Handy–Bessis bounds for the potential −4/r − 0.25r³ + r⁴ (three dimensions, ℓ = 0)

A particle in three dimensions has H = p² + V(r), with V = −4/r − 0.25r³ + r⁴ and ħ = 2m = 1. Its angular momentum is ℓ = 0. Bound the lowest level of this sector, E₀.

Bounds, including derived ones, are rounded outwards (lower ones down, upper ones up). Widths come from the printed numbers.

The reduced radial function u obeys −u″ + Uu = Eu, with U = V, and vanishes at the origin like r. The lowest state has no node, so μₜ = ∫rᵗ Gu dr, with G = r, are the moments of a positive measure. For a test function Gh, (H − E)Gh = GR with
  R = −h″ − 2r⁻¹h′ + (r⁴ − 0.25r³ − 4r⁻¹ − E)h.
At E = E₀, ∫GRu dr = 0. Taking h = rᵗ gives
  μₜ₊₄ − 0.25μₜ₊₃ − Eμₜ − 4μₜ₋₁ − t(t + 1)μₜ₋₂ = 0
With μ₀ = 1, in terms of E, μ₁, μ₋₁, μ₂ and μ₃,
  μ₄ = E + 4μ₋₁ + 0.25μ₃
  μ₅ = (64 + 4E + 16Eμ₁ + 48μ₋₁ + μ₃)/16
  μ₆ = (448 + 4E + 256μ₁ + 16Eμ₁ + 48μ₋₁ + 64Eμ₂ + μ₃)/64
  μ₇ = (448 + 4E + 3328μ₁ + 16Eμ₁ + 48μ₋₁ + 1024μ₂ + 64Eμ₂ + μ₃ + 256Eμ₃)/256

Their Hankel matrix must be positive, also when weighted by r⁻¹. For instance,
  μ₂μ₄ − μ₃² = Eμ₂ + 0.25μ₂μ₃ + 4μ₂μ₋₁ − μ₃² ≥ 0
  μ₃μ₅ − μ₄² = −E² + 4μ₃ − 0.25Eμ₃ − 8Eμ₋₁ + Eμ₁μ₃ + μ₃μ₋₁ − 16μ₋₁² ≥ 0
Where that fails, some h has R > 0, which the integral above forbids at E₀. At E = −4.7,
  h = r⁴ − 6r³ + 14.3r² − 16.5r + 8.2
  h′ = 4r³ − 18r² + 28.6r − 16.5
  h″ = 12r² − 36r + 28.6
  R = r⁸ − 6.25r⁷ + 15.8r⁶ − 20.075r⁵ + 17.025r⁴ − 34.25r³ + 71.21r² − 62.75r + 18.74 + 0.2r⁻¹
R is positive for r > 0, with minimum 0.22 at r ≈ 0.795. As h > 0 too, the local energy E + R/h exceeds E, and E₀ > −4.7 (Barta).
At E = −2.3,
  h = r⁴ + 200r³ − 1100r² + 2100r − 1360
  h′ = 4r³ + 600r² − 2200r + 2100
  h″ = 12r² + 1200r − 2200
  R = r⁸ + 199.75r⁷ − 1150r⁶ + 2375r⁵ − 1882.7r⁴ + 796r³ − 3350r² + 6830r − 4928 + 1240r⁻¹
R is positive for r > 0, with minimum 84 at r ≈ 0.679. Here h changes sign at r ≈ 1.53. Kept only where h < 0, so that hR < 0, the test function is a trial state of energy below E, so E₀ < −2.3.
The table has the best bounds found as more moments are used, each with an exactly checked h. Diagonalization guides the search for E. The interval's width is relative to the first excitation energy in this sector, E₁ − E₀ ≈ 8.49.

moments up to | matrix size | E₀ | width | seconds
r⁴ | 3 | none | — | 0.01
r⁶ | 4 | ≥ −15.9 | — | 0.03
r⁸ | 5 | [−4.4, −2.6] | 0.21 | 0.03
r¹⁰ | 6 | [−3.511, −3.35] | 0.019 | 0.04
r¹² | 7 | [−3.4901, −3.4846] | 6.5×10⁻⁴ | 0.05
r¹⁴ | 8 | [−3.48601, −3.4846] | 1.7×10⁻⁴ | 0.06
r¹⁶ | 9 | [−3.48600, −3.485808] | 2.3×10⁻⁵ | 0.07
r²⁰ | 11 | [−3.485856, −3.4858480] | 9.4×10⁻⁷ | 0.1
r²⁴ | 13 | [−3.48584942, −3.48584919] | 2.7×10⁻⁸ | 0.2

With moments up to r¹⁰: without the matrix weighted by r⁻¹, only E₀ ≥ −3.511 is found. Any positive factor may multiply both the measure and the test function, which changes the recursion. With moments up to r¹⁰, and factors scaled to the diagonalized state's size:

factor | E₀ | width
exp(−r) | [−3.516, −3.475] | 0.0048
exp(−2r) | [−3.504, −3.464] | 0.0047
exp(−6r) | [−3.535, −3.26] | 0.032
exp(−0.6r²) | [−3.54, −3.39] | 0.018
exp(−1.6r²) | [−3.528, −3.41] | 0.014
exp(−4r²) | [−788.7, −2.5] | 93

With the factor exp(−2r),
  R = −h″ + (4 − 2r⁻¹)h′ + (r⁴ − 0.25r³ − 4 − E)h
  μₜ₊₄ − 0.25μₜ₊₃ − [4 + E]μₜ + 4tμₜ₋₁ − t(t + 1)μₜ₋₂ = 0
At E = −3.6,
  h = r⁴ − 3.6r³ + r² − 0.7r + 14
  h′ = 4r³ − 10.8r² + 2r − 0.7
  h″ = 12r² − 21.6r + 2
  R = r⁸ − 3.85r⁷ + 1.9r⁶ − 0.95r⁵ + 13.775r⁴ + 13.94r³ − 63.6r² + 51.48r − 14.4 + 1.4r⁻¹
R is positive for r > 0, with minimum 0.14 at r ≈ 0.837. Also h > 0, so E₀ > −3.6.
At E = −3.3,
  h = r⁴ + 50r³ + 40r² − 10r − 390
  h′ = 4r³ + 150r² + 80r − 10
  h″ = 12r² + 300r + 80
  R = r⁸ + 49.75r⁷ + 27.5r⁶ − 20r⁵ − 388.2r⁴ + 78.5r³ + 552r² − 273r − 7 + 20r⁻¹
R is positive for r > 0, with minimum 17 at r ≈ 0.415. Here h changes sign at r ≈ 1.76, so E₀ < −3.3.

moments up to | E₀ with this factor | width | seconds
r⁴ | none | — | 0.2
r⁶ | [−3.98, −3.19] | 0.093 | 0.03
r⁸ | [−3.58, −3.37] | 0.025 | 0.03
r¹⁰ | [−3.504, −3.464] | 0.0047 | 0.03
r¹² | [−3.4902, −3.4828] | 8.7×10⁻⁴ | 0.05
r¹⁴ | [−3.48635, −3.4849] | 1.7×10⁻⁴ | 0.06
r¹⁶ | [−3.48602, −3.48577] | 2.9×10⁻⁵ | 0.06
r²⁰ | [−3.485855, −3.4858473] | 9.1×10⁻⁷ | 0.1
r²⁴ | [−3.48584941, −3.48584918] | 2.7×10⁻⁸ | 0.1

Together, these bounds put E₀ in [−3.48584941, −3.48584919].

Perturbation theory about the Coulomb potential −4/r, whose lowest state is r exp(−2r), multiplies that state by 1 + h₁ + h₂ + …, with
  h₁ = (−375r² − 250r³ − 150r⁴ − 96r⁵)/1920
  h₂ = (477736875r² + 318491250r³ + 195819750r⁴ + 106537200r⁵ + 51632000r⁶ + 22920000r⁷ + 7980000r⁸ + 2329600r⁹ + 516096r¹⁰)/412876800
Its partial sums, of the terms as rounded, compare with the best bounds on E₀ as follows.

order | energy term | sum | (sum − nearer bound)/(E₁ − E₀)
0 and 1 | −181/64 ≈ −2.828 | −2.828 | 0.077
2 | ≈ −6.943 | −9.771 | −0.74
3 | ≈ 240.304 | 230.533 | 28

Let E* be the lowest level for ℓ = 1. With test functions r² exp(−2r) h,
  R = −h″ + (4 − 4r⁻¹)h′ + (r⁴ − 0.25r³ − 4 + 4r⁻¹ − E)h
  μₜ₊₄ − 0.25μₜ₊₃ − [4 + E]μₜ + 4(t + 1)μₜ₋₁ − t(t + 3)μₜ₋₂ = 0
  μ₄ = 4 + E − 4μ₋₁ + 0.25μ₃
  μ₅ = (−112 + 4E + 64μ₁ + 16Eμ₁ + 48μ₋₁ + μ₃)/16
  μ₆ = (528 + 4E − 704μ₁ + 16Eμ₁ + 48μ₋₁ + 256μ₂ + 64Eμ₂ + μ₃)/64
At E = 2.25,
  h = r⁴ − 4.3r³ + 4.6r² − 0.6r + 2.2
  h′ = 4r³ − 12.9r² + 9.2r − 0.6
  h″ = 12r² − 25.8r + 9.2
  R = r⁸ − 4.55r⁷ + 5.675r⁶ − 1.75r⁵ − 3.9r⁴ + 46.325r³ − 125.55r² + 136.35r − 64.55 + 11.2r⁻¹
R is positive for r > 0, with minimum 0.15 at r ≈ 1.15. Also h > 0, so E* > 2.25.
At E = 2.53,
  h = r⁶ − 7r⁵ + 17r⁴ − 16.9r³ + 10.2r² − 7.8r − 3.84
  h′ = 6r⁵ − 35r⁴ + 68r³ − 50.7r² + 20.4r − 7.8
  h″ = 30r⁴ − 140r³ + 204r² − 101.4r + 20.4
  R = r¹⁰ − 7.25r⁹ + 18.75r⁸ − 21.15r⁷ + 7.895r⁶ + 63.36r⁵ − 334.9r⁴ + 731.317r³ − 813.006r² + 477.534r − 139.3248 + 15.84r⁻¹
R is positive for r > 0, with minimum 0.026 at r ≈ 0.917. Here h changes sign at r ≈ 2.34, so E* < 2.53.
Moments up to r²⁴ put E* in [2.47366705, 2.4736684], and E* − E₀ in [5.95951624, 5.95951781].